A dilute three-dimensional Bose gas with four repulsive steps

Spinless bosons fill space, with ħ = mass = 1 and a pair potential v(r) that is 25 up to r = 0.1, 9 up to r = 0.7, 4 up to r = 0.9, 1 up to r = 1 and 0 beyond. We bound the ground-state energy per particle, e, in the thermodynamic limit, at the densities n = 0.0005, n = 0.000002, n = 5×10⁻¹⁰ and n = 10⁻¹⁹.

Bounds on e are rounded outwards (lower ones down, upper ones up), and the gaps between them come from the printed numbers. Each k² is rounded down.

Solve ∇²f = vf outwards, with sinh(κr)/r and cosh(κr)/r, κ = √v: κ = 5 gives f′/f = 0.8198 at r = 0.1, κ = 3 gives f′/f = 1.666 at r = 0.7, κ = 2 gives f′/f = 1.316 at r = 0.9 and κ = 1 gives f′/f = 1.0347 at r = 1. Matching 1 − a/r gives the scattering length a = 1.0347/2.0347 = 0.5085. Energies marked * are in units of the dilute limit, 2πna. The mean field would give e* ≤ 3.224.

Dyson's lemma. If −∇²f + vf = k²f has f > 0 and f′ ≥ 0 up to R, then integrating along rays in the other particles' Voronoi cells gives H ≥ k²X/2, where X counts the particles with a neighbour within R. The others form a packing, so their share is at most √2/(nR³) (Hales), and e ≥ k²(1 − share)/2.

From above, take such an f with f′(b) just above 0, scaled to 1 from b on. Its product over pairs has e = (n/2)∫g(v − ½∇²ln f) (Jackson–Feenberg). The bracket is nonnegative, and as f ≤ 1 the pair distribution obeys g ≤ f²/(1 − h)², with h = n∫(1 − f²). So e ≤ e₂/(1 − h)², where e₂ = (n/2)∫(f′² + vf²).

Quantity | n = 0.0005 | n = 0.000002 | n = 5×10⁻¹⁰ | n = 10⁻¹⁹
na³ | 0.0000657 | 2.63×10⁻⁷ | 6.57×10⁻¹¹ | 1.31×10⁻²⁰
R | 17 | 120 | 1900 | 3.2×10⁶
k² | 0.000327 | 8.89×10⁻⁷ | 2.22×10⁻¹⁰ | 4.65×10⁻²⁰
packed share | 0.5757 | 0.4092 | 0.412 | 0.432
e* ≥ | 0.0434 | 0.0410 | 0.0408 | 0.0413
b | 6 | 40 | 600 | 10⁶
h | 0.02398 | 0.00413 | 0.000230 | 1.28×10⁻⁷
e₂* | 1.11136 | 1.0154 | 1.0010 | 1.0000
e* ≤ | 1.1667 | 1.0239 | 1.0015 | 1.0001

Cells (Lieb–Yngvason). In Neumann cells of side ℓ, keep a share η of the kinetic energy, with gap Δ = ηπ²/(2ℓ²), and turn the rest into UX, with U = (1 − η)k²/2. In the constant state |0⟩ of p particles, let q be the chance that a pair is within R, and q₀ ≤ 1 its value without walls. Then ⟨X⟩ ≥ x = p(q/q₀)(1 − (1 − q₀)^(p−1)), and counting pairs gives ⟨X²⟩/⟨X⟩ ≤ w = min(p, p(p − 1)q[2 + (p − 2)(4q₀ + (p − 3)q)]/x). Since X ≥ X|0⟩⟨0|X/⟨X⟩, the cell's energy Eₚ is at least the smaller root of E² − (Δ + Uw)E + ΔUx, and E₁ = 0. If Eₚ ≥ μp − c up to a p at which Eₚ ≥ μp, superadditivity extends that to all p, and e ≥ μ − c/(nℓ³). The tables show a few p, and their x, w and Eₚ* use unrounded inputs.

n = 0.0005: ℓ = 16, R = 6.7, k² = 0.00584 and η = 0.43 give Δ* = 5.19, U* = 1.04 and q = 0.1824. Take μ* = 0.2748.
p | 2 | 4 | 6
x | 0.3648 | 1.584 | 2.991
w | 2.000 | 4.000 | 6.000
Eₚ* | 0.2821 | 1.028 | 1.652
Eₚ* − μ*p | −0.2675 | −0.0712 | 0.0032
The worst of all p ≤ 6 is p = 1, so e* ≥ 0.2748 − 0.2748/2.048, which certifies 0.140.

n = 0.000002: ℓ = 110, R = 35, k² = 0.0000365 and η = 0.24 give Δ* = 15.3, U* = 2.17 and q = 0.09168. Take μ* = 0.5164.
p | 2 | 6 | 10
x | 0.1834 | 2.102 | 4.951
w | 2.000 | 6.000 | 10.00
Eₚ* | 0.3151 | 2.728 | 5.167
Eₚ* − μ*p | −0.7177 | −0.3704 | 0.003
The worst of all p ≤ 10 is p = 2, so e* ≥ 0.5164 − 0.7177/2.662, which certifies 0.246.

n = 5×10⁻¹⁰: ℓ = 2700, R = 400, k² = 2.38×10⁻⁸ and η = 0.18 give Δ* = 76.3, U* = 6.11 and q = 0.01146. Take μ* = 0.9389.
p | 2 | 4 | 9 | 18 | 27
x | 0.02292 | 0.1357 | 0.7870 | 3.150 | 6.815
w | 2.000 | 2.161 | 3.002 | 6.260 | 12.09
Eₚ* | 0.1209 | 0.7121 | 4.049 | 14.70 | 25.47
Eₚ* − μ*p | −1.7569 | −3.0435 | −4.4011 | −2.2002 | 0.1197
The worst of all p ≤ 27 is p = 9, so e* ≥ 0.9389 − 4.4011/9.8415, which certifies 0.491.

n = 10⁻¹⁹: ℓ = 1.1×10⁷, R = 380000, k² = 2.78×10⁻¹⁷ and η = 0.027 give Δ* = 3450, U* = 42.3 and q = 0.0001661. Take μ* = 1.7839.
p | 2 | 66 | 133 | 339 | 544
x | 0.0003321 | 0.7085 | 2.883 | 18.48 | 46.83
w | 2.000 | 2.729 | 4.974 | 21.65 | 53.49
Eₚ* | 0.013721 | 29.255 | 118.85 | 745.36 | 1705.5
Eₚ* − μ*p | −3.554079 | −88.4824 | −118.4087 | 140.6179 | 735.0584
The worst of all p ≤ 544 is p = 133, so e* ≥ 1.7839 − 118.4087/133.1, which certifies 0.894.

Result | n = 0.0005 | n = 0.000002 | n = 5×10⁻¹⁰ | n = 10⁻¹⁹
e* ≥, cells reoptimized for Temple's Ux(Δ − Uw)/(Δ − Ux) | 0.109 | 0.220 | 0.472 | 0.893
best gap/upper bound | 88% | 76% | 51% | 11%